Bottom of the lowest band, from local energies, in a tetragonal lattice with space group P4₃22

A particle in the infinite continuum has H = −∇² + V, where

V = 0.8 C₁ + C₂
C₁ = cos x + cos y
C₂ = sin x sin z + sin y cos z

The coordinates are the phases bᵢ·r of the cell's reciprocal basis, so ∇² = ∂x² + ∂y² + 0.75∂z², with energies in units of ħ²b₁²/2m. Reciprocal vectors G = (h, j, l) have integer entries, and |G|² = h² + j² + 0.75l². Bound the least energy E₀, which is measured from V's mean.

Bounds are rounded outwards (lower ones down, upper ones up). Percentages come from the printed numbers.

Term by term V ≥ −(0.8×2 + 1×2) = −3.6, and subdividing the cell proves V ≥ v = −2.14. To improve on E₀ ≥ −2.14, write H = (∇ + ∇S)†·(∇ + ∇S) + ε, with S real and periodic. Here ε = V + ∇²S − |∇S|² is the local energy of exp(−S). The first term is nonnegative and annihilates exp(−S), so min ε ≤ E₀ ≤ max ε (Barta).

Build S from C₁ and C₂. Each symmetrized wave C below has −∇²C = tC, so its coefficient in ∇Cᵢ·∇Cⱼ is that in CᵢCⱼ times (tᵢ + tⱼ − t)/2.

wave | t | size at most
C₁ | 1 | 2
C₂ | 1.75 | 2
C₃ = cos x cos y | 2 | 1
C₄ = cos x sin y cos z + sin x cos y sin z | 2.75 | 2
C₅ = cos 2x + cos 2y | 4 | 2
C₆ = sin 2x sin z + sin 2y cos z | 4.75 | 2
C₇ = sin x sin y sin 2z | 5 | 1
C₈ = cos 2x cos 2z − cos 2y cos 2z | 7 | 2

C₁² = 1 + 2 C₃ + (1/2) C₅, so |∇C₁|² = 1 − (1/2) C₅
C₁C₂ = C₄ + (1/2) C₆, so ∇C₁·∇C₂ = −(1/2) C₆
C₂² = 1/2 − (1/4) C₅ + C₇ + (1/4) C₈, so |∇C₂|² = 7/8 + (1/16) C₅ − (3/4) C₇ − (7/16) C₈

For S = s₁C₁ + s₂C₂, ε has mean −s₁² − 0.875 s₂², and its terms include C₁ times 0.8 − s₁ and C₂ times 1 − 1.75 s₂.

The coefficients 0.8 and 4/7 would make ∇²S cancel V. Tuned for a term-by-term estimate, S = 0.21 C₁ + 0.57 C₂ gives
ε = −0.3283875 + 0.59 C₁ + 0.0025 C₂ + 0.00174375 C₅ + 0.1197 C₆ + 0.243675 C₇ + 0.14214375 C₈.
The waves add up to at most 1.9559 in size, so E₀ ≥ −2.285, which is no better than v.

Tuned for the true minimum, S = 0.43 C₁ + 0.37 C₂ gives
ε = −0.3046875 + 0.37 C₁ + 0.3525 C₂ + 0.08389375 C₅ + 0.1591 C₆ + 0.102675 C₇ + 0.05989375 C₈.
At (π, π/2, π), ε ≈ −0.907, and subdivision proves −0.963 ≤ ε ≤ 0.90 everywhere.

Since min ε is concave in S, it can be maximized numerically, and then proved by subdivision. The listed waves join S in order of their terms' sizes in the last ε above. The shortfall is measured from the upper end of −0.72678 ≤ E₀ ≤ −0.72677, which Ritz's method and a Schur complement give in 642 fully symmetric functions (the ground state is positive, so it has that symmetry).

waves in S | rounded coefficients of C₁, C₂ | E₀ ≥ | relative shortfall | time
C₁ and C₂ | 0.44, 0.37 | −0.963 | 33% | 0.1 s
+ C₅, C₆ | 0.57, 0.41 | −0.872 | 20% | 0.2 s
+ C₃, C₄, C₇, C₈ | 0.58, 0.47 | −0.789 | 8.6% | 1.9 s
+ 8 more from the previous row's ε | 0.63, 0.50 | −0.755 | 3.9% | 0.8 s
+ 16 more from the previous row's ε | 0.66, 0.52 | −0.7359 | 1.3% | 1.0 s

Add one wave to C₁ and C₂ and optimize again. C₃ with a rounded coefficient of 0.061 gives E₀ ≥ −0.950 (removing 5.5% of the shortfall), C₄ with −0.027 gives −0.939 (10%), C₅ with 0.016 gives −0.927 (15%), C₆ with 0.016 gives −0.933 (13%) and C₇ with 0.011 gives −0.942 (8.9%). C₈ removes little or nothing.

Second-order perturbation theory gives −0.8²×1/1 − 1²×(1/2)/1.75 ≈ −0.9257, which is provably too low, by about 27% of |E₀|.